An acceptor in a cubic valence band under uniaxial strain

The Luttinger parameters are γ₁ = 1, γ₂ = 0.05 and γ₃ = 0.2. With spin-3/2 matrices J, in effective atomic units, H = 0.5625p² − 0.05Σ_a p_a²J_a² − 0.2Σ_(a<b) p_ap_b(J_aJ_b + J_bJ_a) − 0.25J_z² − 1/r. Enclose E, the lowest level with F_z = L_z + J_z ≡ 3/2 mod 4 and even parity, in the 3D continuum.

Bounds, including intermediate ones, are rounded outwards (lower ones down, upper ones up); even an exact value may get a small safety margin. Gaps and percentages come from the printed numbers.

The bands' inverse masses are 0.9 and 1.1 along [001], and 0.6 and 1.4 along [111]. At p = 0 the states J_z = 3/2, 1/2, −1/2, −3/2 have energies −0.5625, −0.0625, −0.0625 and −0.5625, so the lowest edge is E₀ = −0.5625. The kinetic energy is ½p·Gp for a 12×12 matrix G, whose symmetric choice has eigenvalues 0.3838 (×4), 1.016 (×4), 1.5 (×2) and 1.7 (×2). The momenta commute, so −0.25iε_abc J_c + 0.2iε_abc J_c³ can be added to G_ab for free, which makes them 0.6 (×8), 1.5 (×2) and 2.1 (×2).

The kinetic energy is at least 0.2995p², and the sector's lowest Coulomb level has n = 1, so E ≥ −1/(2·0.599·1²) − 0.5625 ≥ −1.3973. From above, the trial function e^(−λr) with nℓ, m, spin = 1s, 0, 3/2 has ⟨H⟩ = 0.5λ² − λ − 0.5625, and λ = 1 gives E ≤ −1.0625.

To prove E ≥ ε, show that H − ε has no negative eigenvalue. For a share t of the kinetic energy, write H − ε = [t(p² + λ²)/2 − 1/r] + W. The bracket is diagonal in the Sturmians, which are Coulomb functions with the common exponent λ and ⟨1/r⟩ = 1. Its entries are tλn − 1, with n = radial nodes + ℓ + 1, so only the first few are negative. W is a sum of squares ‖Xψ‖². Projecting each Xψ on a few Sturmians can only lower it, and leaves a finite matrix (Bazley–Fox).

Take t = 0.59, λ = 1.45 and ε = −1.1828, so that W = ½p·(G − 0.59)p + diag(0.0000625, 0.5000625, 0.5000625, 0.0000625). Drop the last term, which is positive. Let c₁ to c₈ be ψ's coefficients on (nℓ, m, spin) = (1s, 0, 3/2), (2s, 0, 3/2), (3s, 0, 3/2), (3d, 2, −1/2), (3d, 1, 1/2), (3d, 0, 3/2), (3d, −1, −3/2), (3d, −2, −1/2). The bracket is nonnegative on all others, and on these it gives
  −0.1445c₁² + 0.711c₂² + 1.5665c₃² + 1.5665c₄² + 1.5665c₅² + 1.5665c₆² + 1.5665c₇² + 1.5665c₈².
Projected on n ≤ 2, the term in p·(G − t)p adds
  0.2229(c₁ − (√3/3)c₃ + (50√3/123)c₄ − (80√3/123)c₅ + (10√6/123)c₆ − (10√3/41)c₈)²
  + 0.07798(c₄ − 0.05669c₅ + 1.243c₆ + 0.8503c₈)²
  + 0.06845(c₅ + 1.185c₆ − 1.376c₇ − 1.495c₈)²
  + 0.03555(c₆ − 0.6060c₇ − 0.5408c₈)²
  + 0.02773(c₇ + 1.294c₈)²
  + 0.02745(c₈)².
The sum has the diagonal 0.0784, 0.711, 1.64, 1.75, 1.92, 1.83, 1.74, 1.90. Eliminating c₈ down to c₁ gives the pivots 1.90, 1.72, 1.82, 1.91, 1.73, 1.62, 0.711, 0.024. With no negative pivots, E ≥ −1.1828.

Now every square is projected on n ≤ N + 1 and ℓ ≤ max ℓ + 1. The upper bound is Rayleigh–Ritz's on n ≤ N, with its own λ, and both are checked in interval arithmetic.
N | max ℓ | functions | λ | t | lower | upper | gap/binding | seconds, given λ
1 | 0 | 1 | 1.4 | 0.59 | −1.159 | −1.062 | 0.18 | 0.2
2 | 1 | 2 | 1.4 | 0.57 | −1.126 | −1.062 | 0.12 | 0.2
3 | 2 | 8 | 1.4 | 0.55 | −1.112 | −1.0933 | 0.035 | 0.2
5 | 4 | 29 | 1.4 | 0.55 | −1.1032 | −1.09830 | 0.0091 | 0.2
7 | 5 | 59 | 1.4 | 0.54 | −1.1010 | −1.09874 | 0.0042 | 0.2
10 | 6 | 156 | 1.4 | 0.54 | −1.09973 | −1.09888 | 0.0016 | 0.3
14 | 7 | 268 | 1.4 | 0.54 | −1.09925 | −1.09890 | 6.5e-4 | 0.6
20 | 8 | 640 | 1.4 | 0.54 | −1.09905 | −1.09891 | 2.6e-4 | 3
The binding energy obeys 0.53641 ≤ E₀ − E ≤ 0.53655, and relative gaps use its lower end. The earlier lower bounds fall short of the best upper one by 56% (G's least eigenvalue) and 16% (the worked projection).

Keeping only the lowest angular momenta, at N = 14 and the same λ, with t searched afresh:
max ℓ | its weight in ψ at N = 20 (uncertified) | lower | upper
0 | 0.9797 | −1.124 | −1.062
2 | 0.0200 | −1.09940 | −1.09842
4 | 2.1e-4 | −1.09926 | −1.09888

The best Ritz function's moments (uncertified), with the first trial's in brackets, are ⟨1/r⟩ ≈ 1.09 (1.00), ⟨r⟩ ≈ 1.39 (1.50), ⟨p²⟩ ≈ 1.26 (1.00), ⟨J_z⟩ ≈ 1.47 (1.50) and ⟨J_z²⟩ ≈ 2.21 (2.25).

Other levels, bounded the same way:
sector | level | lower | upper | level − E ≥ | ≤
F_z ≡ 1/2 mod 4, even | 1 | −0.6698 | −0.6677 | 0.4291 | 0.4314
F_z ≡ 3/2 mod 4, odd | 1 | −0.69876 | −0.69875 | 0.40015 | 0.40030
F_z ≡ 1/2 mod 4, odd | 1 | −0.69102 | −0.69101 | 0.40789 | 0.40804

Varying the coefficient of J_z²:
coefficient of J_z² | E₀ | binding at least | at most
0 | 0 | 0.55064 | 0.55088
−0.125 | −9/32 | 0.54210 | 0.54234
−0.25 | −0.5625 | 0.53641 | 0.53655
−0.5 | −1.125 | 0.52911 | 0.52934
−1 | −2.25 | 0.52138 | 0.52161